Testing a local energy checked on a grid for a sextic single well

(a) A particle on the line has H = −d²/dx² + V with V = 9x⁶ − x (ħ²/2m = 1). E₀ is its lowest energy. Let C be the least value of Hξ/ξ at x = −1, 0 and 1, where ξ > 0 has −ξ′/ξ = 3x − x³. Prove or refute the claim E₀ ≥ C.
(b) As in (a), with V = 9x⁶ − 2x and −ξ′/ξ = x³ + 2x.
(c) As in (a), with V = 9x⁶ − 4x and −ξ′/ξ = 2x².

Bounds are rounded outwards (lower ones down, upper ones up). Gaps and percentages come from the rounded numbers as printed.

(a) The local energy is 9x⁶ − x + (3 − 3x²) − (x⁶ − 6x⁴ + 9x²) = 8x⁶ + 6x⁴ − 12x² − x + 3, with the values
  x = −1: 8 + 6 − 12 + 1 + 3 = 6
  x = 0: 3
  x = 1: 8 + 6 − 12 − 1 + 3 = 4
so C = 3. But at x = 1/2 it is 1/8 + 3/8 − 3 − 1/2 + 3 = 0, which is lower, so Barta's inequality with ξ does not give C.

Take ψ = φ = e^(−3x²/2), so that ψ′/φ = −3x. Averaging over the normalized φ², x is Gaussian with mean 0 and variance 1/6, so ⟨x⟩ = 0, ⟨x²⟩ = 1/6 and ⟨x⁶⟩ = 5/72. Then
  kinetic = ⟨9x²⟩ = 3/2
  potential = ⟨9x⁶ − x⟩ = 5/8
and E₀ ≤ 3/2 + 5/8 = 17/8 < 2.13. That is less than C, so the claim is false.

A valid lower bound. For real W(x), integrating ‖ψ′ + Wψ‖² by parts gives H = A†A + U, with A = d/dx + W and U = V + W′ − W². As A†A ≥ 0, E₀ ≥ inf U, and a number lies under U if the difference can be written with no negative term. With W = bx³ + ax, U = (9 − b²)x⁶ − 2abx⁴ + (3b − a²)x² − x + a, and inf U is largest near a = 1.64 and b = 2.03. For W = 2x³ + 13x/8,
  W′ = 6x² + 13/8 and W² = 4x⁶ + 13x⁴/2 + 169x²/64
  U = 5x⁶ − 13x⁴/2 + 215x²/64 − x + 13/8
  U − 61/40 = 5x⁶ − 13x⁴/2 + 215x²/64 − x + 1/10 = (x − 3/4)²[5(x² + 3x/4 − 1/8)² + (3/8)(x − 1/2)² + 139/23888] + (47045/382208)(x + 19/970)² ≥ 0
so E₀ ≥ 61/40 > 1.52.

So 1.52 ≤ E₀ ≤ 2.13, a gap of 26% of the zero-point energy (2.33). Numerically (uncertified) E₀ ≈ 1.951. On the same scale the lower bound misses it by 18%, and the upper by 7.7%. C = 3 lies above the numerical E₀ by 45% of that scale.

(b) The local energy is 9x⁶ − 2x + (3x² + 2) − (x⁶ + 4x⁴ + 4x²) = 8x⁶ − 4x⁴ − x² − 2x + 2, with the values
  x = −1: 8 − 4 − 1 + 2 + 2 = 7
  x = 0: 2
  x = 1: 8 − 4 − 1 − 2 + 2 = 3
so C = 2. But at x = 1/2 it is 1/8 − 1/4 − 1/4 − 1 + 2 = 5/8, which is lower, so Barta's inequality with ξ does not give C.

Take ψ = (1 + x/2 + 2x²)φ with φ = e^(−5x²/2), so that ψ′/φ = −10x³ − 5x²/2 − x + 1/2. Averaging over the normalized φ², x is Gaussian with mean 0 and variance 1/10, so ⟨x⟩ = 0, ⟨x²⟩ = 1/10, ⟨x³⟩ = 0, ⟨x⁴⟩ = 3/100, ⟨x⁵⟩ = 0, ⟨x⁶⟩ = 3/200, ⟨x⁷⟩ = 0, ⟨x⁸⟩ = 21/2000, ⟨x⁹⟩ = 0 and ⟨x¹⁰⟩ = 189/20000. Then
  norm = ⟨4x⁴ + 2x³ + 17x²/4 + x + 1⟩ = 3/25 + 17/40 + 1 = 309/200
  kinetic = ⟨100x⁶ + 50x⁵ + 105x⁴/4 − 5x³ − 3x²/2 − x + 1/4⟩ = 3/2 + 63/80 − 3/20 + 1/4 = 191/80
  potential = ⟨36x¹⁰ + 18x⁹ + 153x⁸/4 + 9x⁷ + 9x⁶ − 8x⁵ − 4x⁴ − 17x³/2 − 2x² − 2x⟩ = 1701/5000 + 3213/8000 + 27/200 − 3/25 − 1/5 = 22273/40000
and E₀ ≤ (191/80 + 22273/40000)/(309/200) < 1.906. That is less than C, so the claim is false.

A valid lower bound. With W = bx³ + ax, U = (9 − b²)x⁶ − 2abx⁴ + (3b − a²)x² − 2x + a, and inf U is largest near a = 1.44 and b = 2.27. For W = 7x³/3 + 4x/3,
  W′ = 7x² + 4/3 and W² = 49x⁶/9 + 56x⁴/9 + 16x²/9
  U = 32x⁶/9 − 56x⁴/9 + 47x²/9 − 2x + 4/3
  U − 13/12 = 32x⁶/9 − 56x⁴/9 + 47x²/9 − 2x + 1/4 = (x − 1/4)²[(32/9)(x² + x/4 − 7/8)² + (4/9)(x − 3/2)² + 68/549] + (1225/4392)(x + 13/70)² ≥ 0
so E₀ ≥ 13/12 > 1.083.

So 1.083 ≤ E₀ ≤ 1.906, a gap of 30% of the zero-point energy (2.72). Numerically (uncertified) E₀ ≈ 1.8561. On the same scale the lower bound misses it by 28%, and the upper by 1.8%. C = 2 lies above the numerical E₀ by 5.3% of that scale.

(c) The local energy is 9x⁶ − 4x + 4x − 4x⁴ = 9x⁶ − 4x⁴, with the values
  x = −1: 9 − 4 = 5
  x = 0: 0
  x = 1: 9 − 4 = 5
so C = 0. But at x = 1/2 it is 9/64 − 1/4 = −7/64, which is lower, so Barta's inequality with ξ does not give C.

With W = kx³ + bx + a, U = (9 − k²)x⁶ − 2bkx⁴ − 2akx³ + (3k − b²)x² − (2ab + 4)x + b − a², and inf U is largest near a = −0.593, b = 1.81 and k = 2.04. For W = 2x³ + 9x/5 − 3/5,
  W′ = 6x² + 9/5 and W² = 4x⁶ + 36x⁴/5 − 12x³/5 + 81x²/25 − 54x/25 + 9/25
  U = 5x⁶ − 36x⁴/5 + 12x³/5 + 69x²/25 − 46x/25 + 36/25
  U − 28/25 = (x − 2/5)²[5(x² + 2x/5 − 7/12)² + (7/30)(x + 19/35)² + 113/1260] + (1/240)(x − 58/25)² ≥ 0
so E₀ ≥ 28/25 = 1.12. That exceeds C, so the claim is true here.

Upper bound. The mean energy of any trial state is at least E₀. Take ψ = φ = e^(−2(x − 1/4)²), so that ψ′/φ = 1 − 4x. Averaging over the normalized φ², x is Gaussian with mean 1/4 and variance 1/8, so ⟨x⟩ = 1/4, ⟨x²⟩ = 3/16 and ⟨x⁶⟩ = 331/4096. Then
  kinetic = ⟨16x² − 8x + 1⟩ = 3 − 2 + 1 = 2
  potential = ⟨9x⁶ − 4x⟩ = 2979/4096 − 1 = −1117/4096
and E₀ ≤ 2 − 1117/4096 = 7075/4096 < 1.73.

So 1.12 ≤ E₀ ≤ 1.73, a gap of 18% of the zero-point energy (3.47). Numerically (uncertified) E₀ ≈ 1.490. On the same scale the lower bound misses it by 11%, and the upper by 6.9%. C = 0 lies below the numerical E₀ by 43% of that scale.